Quantum Max Cut on a graph with 9 vertices and 17 edges, with weights

On 9 qubits, hᵢⱼ = (1 − SWAPᵢⱼ)/2 projects on a singlet. Bound the top eigenvalue λ of Σ w hᵢⱼ over the 17 edges:
w = 3 on 1–4, 2–3, 2–4, 5–7
w = 2 on 1–2, 1–5, 2–7, 3–4, 4–6, 6–7, 7–9
w = 1 on 3–9, 4–5, 5–6, 6–8, 7–8, 8–9

Bounds are rounded outwards (lower ones down, upper ones up). Percentages come from the printed bounds, and the share of λ that the matching achieves is rounded down.

Any state's score bounds λ from below. A maximum cut, {1,3,4,7,8} | {2,5,6,9}, misses 1–4, 3–4, 5–6, 7–8, and scores 25/2 as a product state. Singlets on the matching 1–4, 2–3, 5–7, 6–8 leave 1/4 on the other edges, and score 10 + 22/4 = 15.5.

From above, a star of d edges has Σh ≤ (d+1)/2, so the positive parts of 2⟨h⟩ − 1 form a fractional matching. Its dual, yᵢ + yⱼ ≥ w with y = 2 on {3,4,7} and 1 on {1,2,5,8} (0 elsewhere), gives λ ≤ (32 + 10)/2 = 21.

Squares of Hermitian operators are nonnegative, and expand by h² = h and {hᵢⱼ, hᵢₖ} = (hᵢⱼ + hᵢₖ − hⱼₖ)/2.
  (5 − 2h₁₂ − 3(h₁₄ + h₁₅))² = 25 − 10h₁₂ − 13.5(h₁₄ + h₁₅) − 3(h₂₄ + h₂₅) − 4.5h₄₅, weight 8
  (7 − 3(h₁₂ + h₂₄) − 4h₂₃ − 2h₂₇)² = 49 − 19.5(h₁₂ + h₂₄) − 24h₂₃ − 14h₂₇ − 6(h₁₃ + h₃₄) − 4.5h₁₄ − 3(h₁₇ + h₄₇) − 4h₃₇, weight 4
  (4 − 3h₂₃ − h₃₄ − 2h₃₉)² = 16 − 10.5h₂₃ − 4.5h₃₄ − 8h₃₉ − 1.5h₂₄ − 3h₂₉ − h₄₉, weight 13
  (4 − 2(h₁₄ + h₂₄ + h₄₆) − h₃₄)² = 16 − 7(h₁₄ + h₂₄ + h₄₆) − 4h₃₄ − 2(h₁₂ + h₁₆ + h₂₆) − (h₁₃ + h₂₃ + h₃₆), weight 15
  (3 − 2(h₁₅ + h₅₇))² = 9 − 6(h₁₅ + h₅₇) − 2h₁₇, weight 7
  (7 − 4(h₄₆ + h₆₈) − h₅₆ − 2h₆₇)² = 49 − 26(h₄₆ + h₆₈) − 8(h₅₆ + h₄₈) − 15h₆₇ − 2(h₄₅ + h₅₈) − 4(h₄₇ + h₇₈) − h₅₇, weight 4
  (8 − 3h₂₇ − 5h₅₇ − 2(h₆₇ + h₇₉))² = 64 − 25.5h₂₇ − 37.5h₅₇ − 18(h₆₇ + h₇₉) − 7.5h₂₅ − 3(h₂₆ + h₂₉) − 5(h₅₆ + h₅₉) − 2h₆₉, weight 6
  (3 − 2(h₁₂ + h₁₄ + h₂₄))² = 9 − 6(h₁₂ + h₁₄ + h₂₄), weight 4
  (3 − 2(h₁₄ + h₁₅ + h₄₅))² = 9 − 6(h₁₄ + h₁₅ + h₄₅), weight 10
  (3 − 2(h₂₃ + h₂₄ + h₃₄))² = 9 − 6(h₂₃ + h₂₄ + h₃₄), weight 11
  (3 − 2(h₅₆ + h₅₇ + h₆₇))² = 9 − 6(h₅₆ + h₅₇ + h₆₇), weight 7
  (3 − 2(h₇₈ + h₇₉ + h₈₉))² = 9 − 6(h₇₈ + h₇₉ + h₈₉), weight 17
The weighted sum is ≥ 0, with constant 8×25 + 4×49 + 13×16 + 15×16 + 7×9 + 4×49 + 6×64 + 4×9 + 10×9 + 11×9 + 7×9 + 17×9 = 1928. Dropping non-edges, each coefficient of −h should reach 105w:
  1–2: 8×10 + 4×19.5 + 15×2 + 4×6 = 212
  1–4: 8×13.5 + 4×4.5 + 15×7 + 4×6 + 10×6 = 315
  1–5: 8×13.5 + 7×6 + 10×6 = 210
  2–3: 4×24 + 13×10.5 + 15×1 + 11×6 = 313.5, short by 1.5
  2–4: 8×3 + 4×19.5 + 13×1.5 + 15×7 + 4×6 + 11×6 = 316.5
  2–7: 4×14 + 6×25.5 = 209, short by 1
  3–4: 4×6 + 13×4.5 + 15×4 + 11×6 = 208.5, short by 1.5
  3–9: 13×8 = 104, short by 1
  4–5: 8×4.5 + 4×2 + 10×6 = 104, short by 1
  4–6: 15×7 + 4×26 = 209, short by 1
  5–6: 4×8 + 6×5 + 7×6 = 104, short by 1
  5–7: 2×7×6 + 4×1 + 6×37.5 = 313, short by 2
  6–7: 4×15 + 6×18 + 7×6 = 210
  6–8: 4×26 = 104, short by 1
  7–8: 4×4 + 17×6 = 118
  7–9: 6×18 + 17×6 = 210
  8–9: 17×6 = 102, short by 3
Since h ≤ 1, λ ≤ (1928 + 14)/105 < 18.4953.

Diagonalization certifies 16.77679 ≤ λ ≤ 16.77680. Measured from the lower end, the stars are 25% off and these squares 10%. At level k of a hierarchy, a semidefinite program finds the best sum of squares of degree-k polynomials in Paulis or swaps:
  Pauli level 1 (36 moments): λ ≤ 23.0149, 37% off
  swap level 1 (414 moments): λ ≤ 17.3176, 3.2% off
  Pauli level 2 (414 moments, 0.2 s): λ ≤ 17.0757, 1.8% off
  swap level 1 plus products of two edges (1599 moments, 3 s): λ ≤ 16.77680, <0.001% off

Uncertified ⟨h⟩ at swap level 1 (in brackets, the top eigenstate): 0.47 (0.46) on 1–2, 0.65 (0.70) on 1–4, 0.65 (0.60) on 1–5, 0.79 (0.84) on 2–3, 0.30 (0.21) on 2–4, 0.54 (0.53) on 2–7, 0.35 (0.36) on 3–4, 0.58 (0.57) on 3–9, 0.15 (0.12) on 4–5, 0.72 (0.66) on 4–6, 0.32 (0.36) on 5–6, 0.71 (0.67) on 5–7, 0.38 (0.31) on 6–7, 0.66 (0.75) on 6–8, 0.15 (0.30) on 7–8, 0.62 (0.69) on 7–9, 0.64 (0.21) on 8–9. The relaxation puts 12.232 on the 36 pairs within {1…9}, where a total spin ≥ 1/2 allows (9 − 1)(9 + 3)/8 = 12. That constraint alone gives 17.2271, closing 17% of the gap.

Total spin 9/2 scores 0. For each lower total spin S, the top eigenvalue, and its bound from swap level 1 with ⟨hS²⟩ = S(S+1)⟨h⟩ imposed:
  S = 7/2, irrep [8,1], dimension 9 − 1 = 8: 7.498; bound 7.498
  S = 5/2, irrep [7,2], dimension 36 − 9 = 27: 13.136; bound 13.204
  S = 3/2, irrep [6,3], dimension 84 − 36 = 48: 15.679; bound 15.949
  S = 1/2, irrep [5,4], dimension 126 − 84 = 42: 16.777; bound 17.199
Only S = 1/2 has a bound reaching λ.

By the printed squares alone, the matching achieves 15.5/18.4953 ≥ 83.8% of λ.